From DQG towards DQG+T1+T2, one inequality at a time: H₂BOH⁺, (5e, 5o)

The model geometry is planar C2v, with these bond lengths in Å: B–O 1.25; B–H1, B–H2 1.27; O–H3 0.97. Angles: B–O–H3 180°, H1–B–O 131°. H is the Coulomb Hamiltonian of 5 electrons in the 5 natural orbitals of a ²B₂ CASSCF/def2-SVP solution, with 5 inner orbitals (4 a₁, 1 b₂) kept full. This finite model is defined by its integrals in double precision, and its lower bounds say nothing about the continuum.

Orbitals (C2v labels; main atomic weights):
1 (a₁): σ(B–O); O 2p 52%, B 2p 20%
2 (b₁): π(B–O); O 2p 84%, B 2p 15%
3 (b₂): σ(B–H); H1/H2 1s 57%, B 2p 28%
4 (b₁): π*(B–O); B 2p 58%, O 2p 11%, non-valence 31%
5 (a₁): σ*(B–O); B 2p 31%, B 2s 28%, O 2p 14%, non-valence 12%

The determinant Φ with occupations |22100⟩ and unpaired spins up lies at −100.8499 hartree. E is H's lowest doublet eigenvalue, in millihartree (mEh) from there, and −E will be called the correlation energy. Starting from the DQG lower bound, how much does each short violated inequality of type T1 or T2 buy?

Energy bounds are rounded outwards (lower ones down, upper ones up). The gaps and percentages that follow come from the printed numbers.

⟨H⟩ is linear in the one- and two-electron density matrices (the moments), so its minimum under conditions that every state obeys is a lower bound, here certified in interval arithmetic. The minimizing moments are called the optimum. With annihilators a, occupations n = a†a and their total N, ⟨B†B⟩ ≥ 0 for any linear combination B of monomials aa (D), a†a† (Q) or a†a (G). For aaa (T1) or a†aa (T2), the three-electron terms cancel in ⟨B†B + BB†⟩ ≥ 0. With S_z = S = 1/2, the sum rules are ⟨X(N↑ − 3)⟩ = ⟨X(N↓ − 2)⟩ = ⟨XS₊⟩ = 0 for X = 1 or a†a.

Full CI (19 ²B₂ functions) gives a state Ψ with the leading weights |22100⟩ 0.982, |20120⟩ 0.0079, |11111⟩ 0.0068, |02102⟩ 0.0028 and occupations 1.987, 1.977, 1.000, 0.023, 0.013. Ψ proves E ≤ −45.3158 and is numerically exact, so a lower bound's gap to that is its own slack. DQG gives E ≥ −45.972, a gap of 1.4% of the correlation energy, and DQG+T1+T2 gives E ≥ −45.3287 (0.028%, in 0.3 s). Each step below finds a few monomials that expose a violation in the last optimum, imposes the condition on all their combinations (a small block of its matrix), and minimizes again. Progress is given as a share of the way from DQG to DQG+T1+T2. Moments are uncertified, and those of the DQG optimum include the occupations 1.987, 1.976, 1.000, 0.024, 0.013.

Step 1. The optimum violates T2 on orbitals 1 [σ(B–O)], 4 [π*(B–O)] and 5 [σ*(B–O)]. Take B₁ = a†₄↓a₄↑a₁↑ and B₂ = a†₅↓a₅↑a₁↑ (braces are anticommutators).
rounded mean of | Ψ | DQG
{B₁†, B₁} = n₁↑n₄↑(1−n₄↓) + (1−n₁↑)(1−n₄↑)n₄↓ = n₄↓ + n₁↑n₄↑ − n₁↑n₄↓ − n₄↑n₄↓ | 0.0044 | 0.0046
{B₂†, B₂} = n₁↑n₅↑(1−n₅↓) + (1−n₁↑)(1−n₅↑)n₅↓ | 0.0005 | 0.0004
{B₁†, B₂} = [n₁↑ + (1−n₁↑)]a†₄↑a†₅↓a₅↑a₄↓ = a†₄↑a†₅↓a₅↑a₄↓ | −0.0015 | −0.0021
For B = B₁ + 2B₂, the last column gives ⟨B†B + BB†⟩ = 0.0046 + 4×0.0004 − 4×0.0021 = −0.0022, against 0.0004 in Ψ. Then E ≥ −45.960, up by 0.012, and 1.9% of the way.

Step 2. The optimum violates T2 on orbitals 1 [σ(B–O)], 2 [π(B–O)], 4 [π*(B–O)] and 5 [σ*(B–O)]. Take B₁ = a†₄↑a₅↓a₄↓ and B₂ = a†₁↑a₄↓a₂↓.
rounded mean of | Ψ | after step 1
{B₁†, B₁} = (1−n₄↑)n₄↓n₅↓ + n₄↑(1−n₄↓)(1−n₅↓) = n₄↑ − n₄↑n₄↓ − n₄↑n₅↓ + n₄↓n₅↓ | 0.0019 | 0.0018
{B₂†, B₂} = (1−n₁↑)n₂↓n₄↓ + n₁↑(1−n₂↓)(1−n₄↓) | 0.0003 | −0.0001
{B₁†, B₂} = −[n₄↓ + (1−n₄↓)]a†₁↑a†₅↓a₄↑a₂↓ = −a†₁↑a†₅↓a₄↑a₂↓ | −0.0007 | −0.0010
The last column's −0.0001 for B₂ is already impossible, and the cross term makes it worse. For B = B₁ + 2B₂, ⟨B†B + BB†⟩ = 0.0018 − 4×0.0001 − 4×0.0010 = −0.0026, against 0.0003 in Ψ. Then E ≥ −45.920, up by 0.040, and 8.1% of the way.

Step 3. The optimum violates T2 on orbitals 1 [σ(B–O)], 4 [π*(B–O)] and 5 [σ*(B–O)]. Take B₁ = a†₅↑a₄↓a₁↓ and B₂ = a†₄↑a₅↓a₁↓.
rounded mean of | Ψ | after step 2
{B₁†, B₁} = n₁↓n₄↓(1−n₅↑) + (1−n₁↓)(1−n₄↓)n₅↑ = n₅↑ + n₁↓n₄↓ − n₁↓n₅↑ − n₄↓n₅↑ | 0.01061 | 0.01045
{B₂†, B₂} = n₁↓(1−n₄↑)n₅↓ + (1−n₁↓)n₄↑(1−n₅↓) | 0.00029 | −0.00009
{B₁†, B₂} = −[n₁↓ + (1−n₁↓)]a†₄↑a†₄↓a₅↓a₅↑ = −a†₄↑a†₄↓a₅↓a₅↑ | −0.00175 | −0.00169
The last column's −0.00009 for B₂ is already impossible, and the cross term makes it worse. For B = B₁ + 4B₂, ⟨B†B + BB†⟩ = 0.01045 − 16×0.00009 − 8×0.00169 = −0.00451, against 0.00125 in Ψ. Then E ≥ −45.899, up by 0.021, and 11% of the way.

Step 4. The optimum violates T1 on orbitals 1 [σ(B–O)], 2 [π(B–O)] and 5 [σ*(B–O)]. Take B₁ = a₅↑a₂↑a₁↓ and B₂ = a₅↑a₂↓a₁↑.
rounded mean of | Ψ | after step 3
{B₁†, B₁} = n₁↓n₂↑n₅↑ + (1−n₁↓)(1−n₂↑)(1−n₅↑) = 1 − n₁↓ − n₂↑ − n₅↑ + n₁↓n₂↑ + n₁↓n₅↑ + n₂↑n₅↑ | 0.00440 | 0.00502
{B₂†, B₂} = n₁↑n₂↓n₅↑ + (1−n₁↑)(1−n₂↓)(1−n₅↑) | 0.00052 | 0.00056
{B₁†, B₂} = [n₅↑ + (1−n₅↑)]a†₁↓a†₂↑a₂↓a₁↑ = a†₁↓a†₂↑a₂↓a₁↑ | −0.00151 | −0.00221
In the last column the cross term's size exceeds the Cauchy–Schwarz limit √(0.00502×0.00056) = 0.00168. For B = B₁ + 2B₂, ⟨B†B + BB†⟩ = 0.00502 + 4×0.00056 − 4×0.00221 = −0.00158, against 0.00044 in Ψ. Then E ≥ −45.888, up by 0.011, and 13% of the way.

Step 5. The optimum violates T1 on orbitals 1 [σ(B–O)], 2 [π(B–O)], 4 [π*(B–O)] and 5 [σ*(B–O)]. Take B₁ = a₅↑a₂↓a₂↑ and B₂ = a₄↓a₂↑a₁↑.
rounded mean of | Ψ | after step 4
{B₁†, B₁} = n₂↑n₂↓n₅↑ + (1−n₂↑)(1−n₂↓)(1−n₅↑) = 1 − n₂↑ − n₂↓ − n₅↑ + n₂↑n₂↓ + n₂↑n₅↑ + n₂↓n₅↑ | 0.01062 | 0.01042
{B₂†, B₂} = n₁↑n₂↑n₄↓ + (1−n₁↑)(1−n₂↑)(1−n₄↓) | 0.00189 | 0.00125
{B₁†, B₂} = −[n₂↑ + (1−n₂↑)]a†₂↓a†₅↑a₄↓a₁↑ = −a†₂↓a†₅↑a₄↓a₁↑ | 0.00434 | 0.00426
In the last column the cross term's size exceeds the Cauchy–Schwarz limit √(0.01042×0.00125) = 0.00361. For B = B₁ − 2B₂, ⟨B†B + BB†⟩ = 0.01042 + 4×0.00125 − 4×0.00426 = −0.00162, against 0.00082 in Ψ. Then E ≥ −45.880, up by 0.008, and 14% of the way.

Step 6. The optimum violates T1 on orbitals 1 [σ(B–O)], 2 [π(B–O)], 4 [π*(B–O)] and 5 [σ*(B–O)]. Take B₁ = a₄↓a₂↑a₁↑ and B₂ = a₅↑a₁↓a₁↑.
rounded mean of | Ψ | after step 5
{B₁†, B₁} = n₁↑n₂↑n₄↓ + (1−n₁↑)(1−n₂↑)(1−n₄↓) = 1 − n₁↑ − n₂↑ − n₄↓ + n₁↑n₂↑ + n₁↑n₄↓ + n₂↑n₄↓ | 0.00189 | 0.00173
{B₂†, B₂} = n₁↑n₁↓n₅↑ + (1−n₁↑)(1−n₁↓)(1−n₅↑) | 0.00029 | −0.00005
{B₁†, B₂} = [n₁↑ + (1−n₁↑)]a†₂↑a†₄↓a₅↑a₁↓ = a†₂↑a†₄↓a₅↑a₁↓ | 0.00073 | 0.00075
The last column's −0.00005 for B₂ is already impossible, and the cross term makes it worse. For B = B₁ − 2B₂, ⟨B†B + BB†⟩ = 0.00173 − 4×0.00005 − 4×0.00075 = −0.00147, against 0.00013 in Ψ. Then E ≥ −45.847, up by 0.033, and 19% of the way.

Step 7. The optimum violates T1 on orbitals 1 [σ(B–O)], 4 [π*(B–O)] and 5 [σ*(B–O)]. Take B₁ = a₅↑a₄↑a₁↓ and B₂ = a₅↑a₄↓a₁↑.
rounded mean of | Ψ | after step 6
{B₁†, B₁} = n₁↓n₄↑n₅↑ + (1−n₁↓)(1−n₄↑)(1−n₅↑) = 1 − n₁↓ − n₄↑ − n₅↑ + n₁↓n₄↑ + n₁↓n₅↑ + n₄↑n₅↑ | 0.00190 | 0.00154
{B₂†, B₂} = n₁↑n₄↓n₅↑ + (1−n₁↑)(1−n₄↓)(1−n₅↑) | 0.00052 | 0.00044
{B₁†, B₂} = [n₅↑ + (1−n₅↑)]a†₁↓a†₄↑a₄↓a₁↑ = a†₁↓a†₄↑a₄↓a₁↑ | 0.00099 | 0.00122
In the last column the cross term's size exceeds the Cauchy–Schwarz limit √(0.00154×0.00044) = 0.00082. For B = B₁ − B₂, ⟨B†B + BB†⟩ = 0.00154 + 0.00044 − 2×0.00122 = −0.00046, against 0.00044 in Ψ. Then E ≥ −45.808, up by 0.039, and 25% of the way.

Step 8. The optimum violates T1 on orbitals 1 [σ(B–O)], 2 [π(B–O)], 4 [π*(B–O)] and 5 [σ*(B–O)]. Take B₁ = a₅↑a₄↑a₁↓ and B₂ = a₄↓a₄↑a₂↑.
rounded mean of | Ψ | after step 7
{B₁†, B₁} = n₁↓n₄↑n₅↑ + (1−n₁↓)(1−n₄↑)(1−n₅↑) = 1 − n₁↓ − n₄↑ − n₅↑ + n₁↓n₄↑ + n₁↓n₅↑ + n₄↑n₅↑ | 0.00190 | 0.00163
{B₂†, B₂} = n₂↑n₄↑n₄↓ + (1−n₂↑)(1−n₄↑)(1−n₄↓) | 0.00029 | 0.00010
{B₁†, B₂} = [n₄↑ + (1−n₄↑)]a†₁↓a†₅↑a₄↓a₂↑ = a†₁↓a†₅↑a₄↓a₂↑ | 0.00073 | 0.00072
In the last column the cross term's size exceeds the Cauchy–Schwarz limit √(0.00163×0.00010) = 0.00040. For B = B₁ − 2B₂, ⟨B†B + BB†⟩ = 0.00163 + 4×0.00010 − 4×0.00072 = −0.00085, against 0.00014 in Ψ. Then E ≥ −45.791, up by 0.017, and 28% of the way.

Some later steps, taken in the same way:
step | type | the block's lowest eigenvalue | E ≥ | of the way | gap over −E
10 | T2 | −0.00013 | −45.752 | 34% | 0.96%
15 | T1 | −0.000069 | −45.682 | 45% | 0.81%
20 | T1 | −0.000039 | −45.661 | 48% | 0.76%
30 | T1 | −0.000018 | −45.630 | 53% | 0.69%
40 | T1 | −0.000047 | −45.616 | 55% | 0.66%

At step 10, withdrawing the block of step 1, 2, 3, 4, 5, 6, 7 or 8 would cost under 0.001, 0.019, 0.046, 0.022, 0.003, 0.032, 0.060 or 0.036 mEh. After step 40, the whole matrices still have an eigenvalue of −0.00008 in T1 and −0.00019 in T2.